Two-sided bounds on the ionization energies of RbF

RbF has a bond of 2.35 Å, with z pointing from Rb to F. Ĥ is the Coulomb Hamiltonian of 8 electrons (10 more are frozen) in 7 orbitals: 4σ² 5σ² 2π⁴ of Hartree–Fock (RHF) in def2-TZVP (whose core potential replaces a further 28 electrons, not counted in the labels), and the span of their 3 most occupied MP2 natural virtuals. Its rounded integrals define a finite-basis problem, not the continuum one. Energies are in eV, with totals counted from E(RHF) = −123.319 Eh. The Fock levels are 4σ −21.16, 5σ −10.93, 2π −10.88, 3π 32.94 and 6σ 35.79. Percentages are uncertified weights of vectors in excitations i → a of the RHF determinant (only the largest are listed).

ψ is the lowest of 142 ¹A₁ states (in C₂v). Bound the vertical ionization energies I₁ ≤ I₂ ≤ …, counted within each symmetry, to ²B₂ and ²A₁ states of RbF⁺ in the same orbitals, with trial spaces of up to n + 1 holes and n particles (1h, 2h1p, …) and sharp floors under higher levels. Bounds are rounded outwards. Widths are taken from the printed bounds; other table entries, intermediate steps and diagnostics use unrounded values.

As exceptions, the intervals for I + ε and comparisons between bounds come from the printed numbers. In the tables, the Ritz value θ₁ is an upper bound, and so is rounded up.

A converged Temple bound fixes ψ's energy at −2.6970. Counted from there, Ritz values θ_j are upper bounds on I_j. Let W be the Gram matrix of their residuals, with W₁₁ = σ₁². Let β_m be level m + 1, rounded down after an untimed diagonalization and proved by a Cholesky factorization, so that I_(m+1) ≥ β_m. If θ_m < β_m, the eigenvalues of the m×m matrix θ_j δ_jk − W_jk/√((β_m − θ_j)(β_m − θ_k)) are lower bounds on I₁ to I_m (Lehmann; Temple for m = 1).

²B₂ has 196 states, beginning with 94% 2π hole, 86% 2π² → 3π, 94% 2π² → 3π and 36% 5σ² → 3π, and β₁ = 39.38, β₂ = 41.39 and β₃ = 41.56. The bare 2π hole has θ = 10.878 + 2.697, and 52% of its variance is from 2h1p terms; its largest part is 33% 2π² → 3π. At 3h2p, θ₁ = 9.482, θ₂ = 39.638, W₁₁ = 33.95, W₂₂ = 18.65 and |W₁₂| = 2.823. Temple gives I₁ ≥ 9.482 − 33.95/(39.38 − 9.482) ≈ 8.34. For m = 2 the diagonal is 9.482 − 33.95/31.908 = 8.42 and 39.638 − 18.65/1.752 = 28.99, and the coupling 2.823/√(31.908×1.752) = 0.378, so I₁ ≥ 8.41 and I₂ ≥ 29.00.
space | size | ms | θ₁ | σ₁ | I₁ ≥ (m = 1) | I₁ ≥ (m = 2) | I₁ ≥ (m = 3) | I₂ without β₁
1h | 1 | 0.4 | 13.58 | 18.6 | 0.17 | – | – | –
2h1p | 13 | 0.4 | 10.19 | 8.87 | 7.49 | – | – | ≤ 42.71
3h2p | 61 | 0.5 | 9.49 | 5.83 | 8.34 | 8.41 | – | [29.00, 39.64]
4h3p | 135 | 1 | 9.231 | 0.749 | 9.212 | 9.213 | −2.572 | [36.31, 39.45]
5h4p | 183 | 2 | 9.230 | 0.626 | 9.216 | 9.217 | 9.217 | [39.3801, 39.3877]
6h5p | 195 | 2 | 9.2272 | 0.00146 | 9.2271 | 9.2271 | 9.2271 | [39.3875, 39.3876]
At 4h3p, m = 3 is 620 times looser than Temple.

²A₁ has 208 states, beginning with 94% 5σ hole, 97% 4σ hole, 85% 5σ 2π → 3π and 92% 5σ 2π → 3π, and β₁ = 21.10, β₂ = 39.19 and β₃ = 40.45. The bare 5σ hole has θ = 10.931 + 2.697, and 52% of its variance is from 2h1p terms; its largest part is 38% 5σ 2π → 3π. At 2h1p, Temple gives I₁ ≥ 10.162 − 8.844²/(21.10 − 10.162) ≈ 3.01.
space | size | ms | θ₁ | σ₁ | I₁ ≥ (m = 1) | I₁ ≥ (m = 2) | I₁ ≥ (m = 3) | I₂ without β₁
1h | 2 | 0.4 | 13.63 | 18.7 | −33.36 | −0.23 | – | [7.56, 23.87]
2h1p | 16 | 0.4 | 10.17 | 8.84 | 3.01 | 6.71 | – | [8.61, 23.78]
3h2p | 66 | 0.6 | 9.46 | 5.89 | 6.47 | 8.28 | 8.31 | [20.30, 21.21]
4h3p | 142 | 1 | 9.195 | 0.866 | 9.131 | 9.168 | 9.169 | [20.47, 21.20]
5h4p | 192 | 2 | 9.192 | 0.633 | 9.158 | 9.178 | 9.179 | [21.086, 21.106]
6h5p | 206 | 2 | 9.1898 | 0.0476 | 9.1895 | 9.1896 | 9.1896 | [21.0981, 21.1041]
At 5h4p, m = 3 is 2.6 times as tight as Temple.

The best bounds, including those from β, compare with Koopmans' theorem (ε is the Fock level, as rounded) as follows, for the distinct tabulated levels enclosed to within 2 eV:
state | largest part | I | width/I | Koopmans' −ε | I + ε
1 ²A₁ | 94% 5σ hole | [9.1896, 9.1898] | 0.0022% | 10.93 | [−1.7404, −1.7402]
1 ²B₂ | 94% 2π hole | [9.2271, 9.2272] | 0.0011% | 10.88 | [−1.6529, −1.6528]
2 ²A₁ | 97% 4σ hole | [21.10, 21.1041] | 0.019% | 21.16 | [−0.0600, −0.0559]
2 ²B₂ | 86% 2π² → 3π | [39.3875, 39.3876] | 0.00025% | – | –

So 1 ²A₁ lies at least 0.0373 eV below 1 ²B₂, against Koopmans' order.